A particle in a floor plan of ten rectangles

· A · · ·
B C D · ·
E F G H I
J · · · ·

The columns are 3, 2, 2, 1 and 4 wide, and the rows, from the top, 3, 2, 1 and 2 high. Bound the lowest eigenvalue λ of the continuum −∇² in the lettered region, with ψ = 0 on its walls. Where is the coarse lower bound's slack?

Bounds are rounded outwards (lower ones down, upper ones up). Gaps come from the printed bounds.

Enlarging the region lowers λ, so the enclosing 12×8 box gives λ ≥ π²(1/144 + 1/64) ≥ 0.2227. Rounding it into a disc of the same area 38 also lowers it (Faber–Krahn), so λ ≥ 2.4048²π/38 ≥ 0.4781. Along a wall-to-wall chord of length ℓ, the kinetic energy is at least π²/ℓ² per unit probability. Summed over the axis-parallel chords through a point, 1/ℓ² is 1/144 + 1/36 = 5/144 in F; 1/144 + 1/25 = 169/3600 in E; 1/49 + 1/36 = 85/1764 in C; 1/49 + 1/25 = 74/1225 in B; 1/144 + 1/9 = 17/144 in G; 1/49 + 1/9 = 58/441 in D; and no less in A, H, I and J. So λ ≥ 5π²/144 ≥ 0.3426.

The inscribed 7×3 rectangle BCDEFG gives λ ≤ 58π²/441 ≤ 1.299. A better trial state mixes the normalized ground states of three rectangles, each extended by zero: u₁ on BCDEFG (7×3, level 1.299), u₂ on BEJ (3×5, level 1.492) and u₃ on ACF (2×6, level 2.742). Where they overlap, (∫uᵢuⱼ, ∫∇uᵢ·∇uⱼ) is (0.364, 0.218) for u₁u₂; (0.390, 0.186) for u₁u₃. These are rounded to the safe side, and ψ = 5u₁ + 3u₂ + u₃ has ∫ψ² ≥ 49.82 and ∫|∇ψ|² ≤ 57.045, so λ ≤ 1.146.

Hersch's method gives each shared edge its own number p, and adds p∫ψ² over that edge to the energy on one side and −p∫ψ² on the other, which changes nothing in total. Each rectangle then separates into intervals with these Robin coefficients at their ends (∞ at walls), and λ is at least the lowest rectangle's level. The table gives each interval's two coefficients and its ground state, with rounded constants and coordinates measured within the rectangle, and adds up the exact levels, each rounded down.

rectangle | x ends: ground state | y ends: ground state | level ≥
A | (∞, ∞): sin(πx/2) | (−1.24, ∞): sinh(1.24(3−y)) | 2.467 − 1.534 = 0.933
B | (∞, −0.09): sin(0.459x) | (0.1, ∞): sin(0.844(2−y)) | 0.210 + 0.712 = 0.922
C | (0.09, 0.66): cos(0.531x − 0.17) | (0.54, 1.24): sin(0.797(2−y) + 0.57) | 0.281 + 0.635 = 0.916
D | (−0.66, ∞): sinh(0.506(2−x)) | (0.74, ∞): sin(1.08(2−y)) | −0.256 + 1.176 = 0.920
E | (∞, 0.54): sin(0.735x) | (0.61, −0.1): cos(0.618y − 0.78) | 0.539 + 0.382 = 0.921
F | (−0.54, 0.28): cosh(0.578(2−x) + 0.53) | (∞, −0.54): sin(1.12y) | −0.335 + 1.259 = 0.924
G | (−0.28, 2.99): sin(0.423(2−x) + 0.14) | (∞, −0.74): sin(0.861y) | 0.178 + 0.740 = 0.918
H | (−2.99, 2.99): exp(−2.99x) | (∞, ∞): sin(πy) | −8.941 + 9.869 = 0.928
I | (−2.99, ∞): sinh(2.99(4−x)) | (∞, ∞): sin(πy) | −8.941 + 9.869 = 0.928
J | (∞, ∞): sin(πx/3) | (∞, −0.61): sinh(0.415y) | 1.096 − 0.173 = 0.923

Hence λ ≥ 0.916, set by C. Subdividing tightens this. Each row below uses the optimal p on its grid for the lower bound, and Rayleigh–Ritz with piecewise biquadratic functions for the upper one. Graded parts grow as 1:3:5:… from both ends.

parts per side | numbers p | functions | lower | upper | gap/upper | time
1 | 11 | 23 | 0.921 | 1.039 | 11% | 6 ms
2 equal | 62 | 125 | 0.952 | 1.020 | 6.7% | 10 ms
4 equal | 284 | 569 | 0.981 | 1.014 | 3.3% | 30 ms
8 equal | 1208 | 2417 | 0.996 | 1.011 | 1.5% | 0.1 s
8 graded | 1208 | 2417 | 1.0025 | 1.0095 | 0.69% | 0.1 s
16 graded | 4976 | 9953 | 1.0072 | 1.0093 | 0.21% | 0.5 s

The certificate's 0.916 closes 82% of the gap between Faber–Krahn's 0.4781 and the upper bound 1.0093.

With undivided rectangles, the best p makes all 10 levels equal, and their Lagrange multipliers act as probabilities. On the best trial state the 10 inequalities have a total slack of 1.0093 − 0.921 ≈ 0.088. The shares, uncertified, are:

rectangle | multiplier | trial probability | slack
C | 33.0% | 31.1% | 35.1%
B | 26.2% | 29.7% | 12.6%
E | 19.2% | 18.8% | 33.0%
J | 7.6% | 6.8% | 7.5%
F | 5.8% | 6.4% | 5.5%
D | 4.8% | 4.8% | 2.2%
A | 2.4% | 1.4% | 3.1%
G | 1.0% | 1.0% | 1.0%
the other two together | <0.1% | <0.1% | <0.1%